Seven quantum particles joined as a network of 12 bonds: bounds from springs

Seven distinguishable particles of mass 1, except that numbers 1, 2 and 3 have mass 2, move in the three-dimensional continuum at zero total momentum. They are bonded along 14, 15, 17, 24, 26, 27, 35, 36, 37, 45, 46, 56, and H = Σpᵢ²/2mᵢ + Σ_bonds v(r), with ħ = 1. Bound the ground-state energy E for v = ln r and v = r.

Bounds are rounded outwards (lower ones down, upper ones up), and the constants in their formulas in the safe direction. Percentages come from the printed numbers.

If the kinetic energy is at least Σap², with each p conjugate to its bond, then E is at least the sum of the lowest levels e(a) of ap² + v. The naive split divides each particle's 1/2m equally among its bonds. Any springs kr²/2 on the bonds give a split that wastes nothing: if their ground state has ⟨r²⟩ = (3/2)D on a bond, then a = kD²/2 and p = Σₗ⟨rₗ·r⟩pₗ/⟨r²⟩ (optimized Hall–Post). In the tables D, a and e are rounded down in turn, and sums count each bond of a row. For k = 1 the normal modes' z = ω² solve (2z − 5)(z − 4)(2z² − 13z + 14)² = 0, and are 1.36, 1.36, 2.50, 4, 5.14, 5.14, so Σω = ΣD ≈ 10.45.
bonds | naive a | D | a
14, 15, 24, 26, 35, 36 | 1/12 + 1/8 = 5/24 | 0.834837 | 0.348476
17, 27, 37 | 1/12 + 1/6 = 1/4 | 0.900647 | 0.405582
45, 46, 56 | 1/8 + 1/8 = 1/4 | 0.912640 | 0.416455

For v = ln r, scaling gives e(a) ≥ 1.04433 + (ln a)/2. The best springs obey k ∝ 1/D, solved by iteration (0.06 s) and rounded.
bond | naive e | e at k = 1 | tuned k | D | a | e
14 (×6) | 0.2600 | 0.51723 | 1 | 0.84789 | 0.35945 | 0.53273
17 (×3) | 0.3511 | 0.59311 | 0.9 | 0.93966 | 0.39733 | 0.58283
45 (×3) | 0.3511 | 0.60634 | 0.9 | 0.94345 | 0.40054 | 0.58685
Summing over bonds gives E ≥ 3.6666 (naive), 6.70173 (k = 1) and 6.70542 (tuned k). Parabolas α + 0.619 kr²/2 that touch v lie above it, so envelope theory gives Σα + (3/2)Σω ≤ −2.8060 + 15.2577 × √0.619, and E ≤ 9.1983. A Gaussian with variances sD has ⟨H⟩ ≤ 3.8145/s + 6 ln s + 3.7022, so E ≤ 6.9846 at s = 0.636. Write it as exp(−ρ²/4s). Any function of this hyperradius ρ sees at most −0.84767∇² + 12 ln ρ − 13.300 in 18 dimensions, the operator that reproduces those terms, so E ≤ 6.9298.
Thus 6.70542 ≤ E ≤ 6.9298. Relative to ⟨T⟩ = 6, the three splits fall short by 54%, 3.8% and 3.7%, and the envelope misses by 38%. Tuning the springs closes 2% of the gap left at k = 1.

For v = r, scaling gives e(a) ≥ 2.3381 a^(1/3). The best springs obey k ∝ 1/√D, solved by iteration (0.06 s) and rounded.
bond | naive e | e at k = 1 | tuned k | D | a | e
14 (×6) | 1.386 | 1.645333 | 1 | 0.840785 | 0.353459 | 1.653139
17 (×3) | 1.472 | 1.730703 | 0.96 | 0.915632 | 0.402423 | 1.726198
45 (×3) | 1.472 | 1.746032 | 0.95 | 0.927602 | 0.408711 | 1.735142
Summing over bonds gives E ≥ 17.148 (naive), 20.302203 (k = 1) and 20.302854 (tuned k). Parabolas α + 0.857 kr²/2 that touch v lie above it, so envelope theory gives Σα + (3/2)Σω ≤ 7.167 + 15.489 × √0.857, and E ≤ 21.506. A Gaussian with variances sD has ⟨H⟩ ≤ 3.87203/s + 17.9711 √s, so E ≤ 20.361 at s = 0.571. Functions of its hyperradius see at most −0.860452∇² + 4.29504 ρ in 18 dimensions, so E ≤ 20.349.
Thus 20.302854 ≤ E ≤ 20.349. Relative to the best upper bound, the three splits fall short by 16%, 0.23% and 0.23%, and the envelope misses by 5.7%. Tuning the springs closes 1% of the gap left at k = 1.